A sum of squares for a cluster–Ising model on a star with four arms

Each site has a spin ½ with Pauli matrices X, Y, Z, and a string is a product of these. Enclose the lowest eigenvalue E₀ of
  (a) H = −X₁Z₂Z₃Z₄Z₅ − 2Z₁X₂ − 2Z₁X₃ − Z₁X₄ − 2Z₁X₅ + 4X₁X₂ + X₁X₃ + 2X₁X₄ + 4X₁X₅
  (b) H = −4X₁Z₂Z₃Z₄Z₅ − 4Z₁X₂ − 4Z₁X₃ − 4Z₁X₄ − 4Z₁X₅ + Y₁Y₂ + Y₁Y₃ + Y₁Y₄ + Y₁Y₅
  (c) H = −2X₁Z₂Z₃Z₄Z₅ − 3Z₁X₂ − 3Z₁X₃ − 3Z₁X₄ − 3Z₁X₅ − 4Y₁Y₂ − 4Y₁Y₃ − 4Y₁Y₄ − 4Y₁Y₅

Bounds are rounded outwards (lower ones down, upper ones up). Unless stated otherwise, percentages come from the rounded numbers as printed.

(a) Giving each term its own lowest eigenvalue, E₀ ≥ −19. The aim is to write the energy as a constant plus squares A†A, whose means cannot be negative. H is unchanged by the site permutation (2 5). Average the ground state over the group that this generates, and write ≃ between operators that then have equal means. Then H ≃ −X₁Z₂Z₃Z₄Z₅ − 4Z₁X₂ − 2Z₁X₃ − Z₁X₄ + 8X₁X₂ + X₁X₃ + 2X₁X₄. In A†A, two strings with real coefficients leave a cross term only if they commute, and a relative factor i reverses that. Take
  A₁ = 5X₁ + 10Z₁ − X₃ + 8iY₁X₂ + iY₁X₃ + 2iY₁X₄ − iY₁Z₂Z₃Z₄Z₅
    A₁†A₁ = 196 + 10X₁X₃ − 80Z₁X₂ − 30Z₁X₃ − 20Z₁X₄ + 10Z₁Z₂Z₃Z₄Z₅ + 160X₁X₂ + 40X₁X₄ − 20X₁Z₂Z₃Z₄Z₅ + 2Y₁Z₂Y₃Z₄Z₅ + 16X₂X₃ + 32X₂X₄ + 4X₃X₄
Let W = A₁†A₁, and compare it with the energy term by term:
operator | coefficient in W | in 20H
X₁Z₂Z₃Z₄Z₅ | −20 | −20
Z₁X₂ | −80 | −80
Z₁X₃ | −30 | −40
Z₁X₄ | −20 | −20
X₁X₂ | 160 | 160
X₁X₃ | 10 | 20
X₁X₄ | 40 | 40
Z₁Z₂Z₃Z₄Z₅ | 10 | 0
Y₁Z₂Y₃Z₄Z₅ | 2 | 0
X₂X₃ | 16 | 0
X₂X₄ | 32 | 0
X₃X₄ | 4 | 0
1 | 196 | 0
So 20H ≃ W − 196 − 10Z₁X₃ + 10X₁X₃ − 10Z₁Z₂Z₃Z₄Z₅ − 2Y₁Z₂Y₃Z₄Z₅ − 16X₂X₃ − 32X₂X₄ − 4X₃X₄. As ⟨W⟩ ≥ 0 and no string's mean exceeds 1 in size, E₀ ≥ (−196 − 10 − 10 − 10 − 2 − 16 − 32 − 4)/20 = −14.

For an upper bound, start from the state with Z₁X₂ = Z₁X₃ = Z₁X₄ = Z₁X₅ = X₁Z₂Z₃Z₄Z₅ = 1. With c = cos θ and s = sin θ, U = exp(iθG/2) has U†PU = cP + i·sPG if P anticommutes with G. Apply U for
  G = Y₁, c₁ = 3/5, s₁ = 4/5
Only products of the fixed strings have nonzero means in the starting state, so ⟨X₁Z₂Z₃Z₄Z₅⟩ = ⟨Z₁X₂⟩ = ⟨Z₁X₃⟩ = ⟨Z₁X₄⟩ = ⟨Z₁X₅⟩ = c₁ = 3/5, ⟨X₁X₂⟩ = ⟨X₁X₃⟩ = ⟨X₁X₄⟩ = ⟨X₁X₅⟩ = −s₁ = −4/5. This gives ⟨H⟩ = −3/5 − 2·(3/5) − 2·(3/5) − 3/5 − 2·(3/5) + 4·(−4/5) − 4/5 + 2·(−4/5) + 4·(−4/5) = −68/5 = −13.6.

Hence −14 ≤ E₀ ≤ −13.6, a gap of 2.9% of the trial energy's depth below the spectrum's mean (at 0). Numerically (uncertified) E₀ ≈ −13.6015, so the lower bound has over 99% of the slack.

(b) Term by term, E₀ ≥ −24. H is unchanged by the site permutations (2 3 4 5) and (2 3). Average the ground state over the group that these generate, and write ≃ between operators that then have equal means. Then H ≃ −4X₁Z₂Z₃Z₄Z₅ − 16Z₁X₂ + 4Y₁Y₂. Take
  A₁ = 10Z₁ − 10X₅ + iY₁Z₂ + iY₁Z₃ + iY₁Z₄ − iY₁Z₅ − 2iX₁Y₅
    A₁†A₁ = 208 − 204Z₁X₅ + 20X₁Z₂ + 20X₁Z₃ + 20X₁Z₄ − 60X₁Z₅ + 60Y₁Y₅ + 2Z₂Z₃ + 2Z₂Z₄ − 2Z₂Z₅ + 2Z₃Z₄ − 2Z₃Z₅ − 2Z₄Z₅ ≃ 208 − 204Z₁X₂ + 60Y₁Y₂
Let W = A₁†A₁:
operator | in W | in 15H
X₁Z₂Z₃Z₄Z₅ | 0 | −60
Z₁X₂ | −204 | −240
Y₁Y₂ | 60 | 60
1 | 208 | 0
So 15H ≃ W − 208 − 60X₁Z₂Z₃Z₄Z₅ − 36Z₁X₂. Thus E₀ ≥ (−208 − 60 − 36)/15 = −304/15 ≥ −20.2667.

For an upper bound, take the state with Z₁X₂ = Z₁X₃ = Z₁X₄ = Z₁X₅ = X₁Z₂Z₃Z₄Z₅ = 1. Only products of the fixed strings have nonzero means, so ⟨Y₁Y₂⟩ = ⟨Y₁Y₃⟩ = ⟨Y₁Y₄⟩ = ⟨Y₁Y₅⟩ = 0. This gives ⟨H⟩ = −4 − 4 − 4 − 4 − 4 = −20.

Hence −20.2667 ≤ E₀ ≤ −20, a gap of 1.3% of the trial energy's depth below the spectrum's mean (at 0). Numerically E₀ ≈ −20.1682, so the upper bound has 63% of the slack.

(c) Term by term, E₀ ≥ −30. Average as before. Then H ≃ −2X₁Z₂Z₃Z₄Z₅ − 12Z₁X₂ − 16Y₁Y₂. Take
  A₁ = 9 − 5iX₁Y₃X₅ + 5iX₁Y₄X₅ − X₁Z₂ − 2X₂X₃ − 2X₃X₄ − 4X₁Z₄ − 7Y₂Y₄ − 2Y₃Y₄
    A₁†A₁ = 209 − 18X₁Z₂ − 36X₂X₃ − 36X₃X₄ − 72X₁Z₄ − 126Y₂Y₄ − 86Y₃Y₄ − 20X₁X₂Z₃X₅ − 20X₁Z₃X₄X₅ + 20X₁X₃Z₄X₅ − 40X₄X₅ + 4X₁Z₂X₃X₄ + 8Z₂Z₄ + 4X₁Z₂Y₃Y₄ + 8X₂X₄ + 16X₁X₂X₃Z₄ − 8Z₃Z₄ + 28Y₂Y₃ ≃ 209 − 90X₁Z₂ − 104X₂X₃ − 184Y₂Y₃ + 4X₁Y₂Y₃Z₄
  A₂ = 9Y₁ − 2Y₂ − 3Y₃ − 2Y₄ − Y₅ − iX₁X₂ − iX₁X₃ − 2iX₁X₄ − 2iX₁X₅
    A₂†A₂ = 109 − 36Y₁Y₂ − 54Y₁Y₃ − 36Y₁Y₄ − 18Y₁Y₅ − 18Z₁X₂ − 18Z₁X₃ − 36Z₁X₄ − 36Z₁X₅ + 12Y₂Y₃ + 8Y₂Y₄ + 4Y₂Y₅ + 4X₁Z₂ + 12Y₃Y₄ + 6Y₃Y₅ + 6X₁Z₃ + 4Y₄Y₅ + 8X₁Z₄ + 4X₁Z₅ + 2X₂X₃ + 4X₂X₄ + 4X₂X₅ + 4X₃X₄ + 4X₃X₅ + 8X₄X₅ ≃ 109 − 144Y₁Y₂ − 108Z₁X₂ + 46Y₂Y₃ + 22X₁Z₂ + 26X₂X₃
Let W = A₁†A₁ + 4A₂†A₂:
operator | in W | in 36H
X₁Z₂Z₃Z₄Z₅ | 0 | −72
Z₁X₂ | 4·(−108) = −432 | −432
Y₁Y₂ | 4·(−144) = −576 | −576
X₁Z₂ | −90 + 4·22 = −2 | 0
X₂X₃ | −104 + 4·26 = 0 | 0
Y₂Y₃ | −184 + 4·46 = 0 | 0
X₁Y₂Y₃Z₄ | 4 | 0
1 | 209 + 4·109 = 645 | 0
So 36H ≃ W − 645 − 72X₁Z₂Z₃Z₄Z₅ + 2X₁Z₂ − 4X₁Y₂Y₃Z₄. Thus E₀ ≥ (−645 − 72 − 2 − 4)/36 = −241/12 ≥ −20.0834.

For an upper bound, start from the state with Y₁Y₂ = Y₁Y₃ = Y₁Y₄ = X₁Z₂Z₃Z₄Z₅ = Y₁Y₅ = 1. Apply U in turn for
  G = X₁X₂Y₅, c₁ = 24/25, s₁ = −7/25
  G = X₁Y₂X₃, c₂ = 24/25, s₂ = −7/25
  G = X₁Y₃X₄, c₃ = 24/25, s₃ = −7/25
  G = X₁Y₃X₅, c₄ = 40/41, s₄ = −9/41
Then ⟨X₁Z₂Z₃Z₄Z₅⟩ = 1, ⟨Z₁X₂⟩ = −s₁c₃c₄ = 1344/5125, ⟨Z₁X₃⟩ = −s₂ = 7/25, ⟨Z₁X₄⟩ = −c₁s₃c₄ = 1344/5125, ⟨Z₁X₅⟩ = −c₁c₃s₄ = 5184/25625, ⟨Y₁Y₂⟩ = c₂c₃c₄ = 4608/5125, ⟨Y₁Y₃⟩ = c₁c₃c₄ = 4608/5125, ⟨Y₁Y₄⟩ = c₁c₂c₄ = 4608/5125, ⟨Y₁Y₅⟩ = c₁c₂c₃ = 13824/15625. This gives ⟨H⟩ = −2 − 3·(1344/5125) − 3·(7/25) − 3·(1344/5125) − 3·(5184/25625) − 4·(4608/5125) − 4·(4608/5125) − 4·(4608/5125) − 4·(13824/15625) ≤ −19.3487.

Hence −20.0834 ≤ E₀ ≤ −19.3487, a gap of 3.8% of the trial energy's depth below the spectrum's mean (at 0). Numerically E₀ ≈ −19.7139, so the lower bound has 50% of the slack. Of the unrounded lower bound's slack in the ground state, in shares rounded to add up, the squares in turn hold 41%, 18%, and the leftover terms 41%.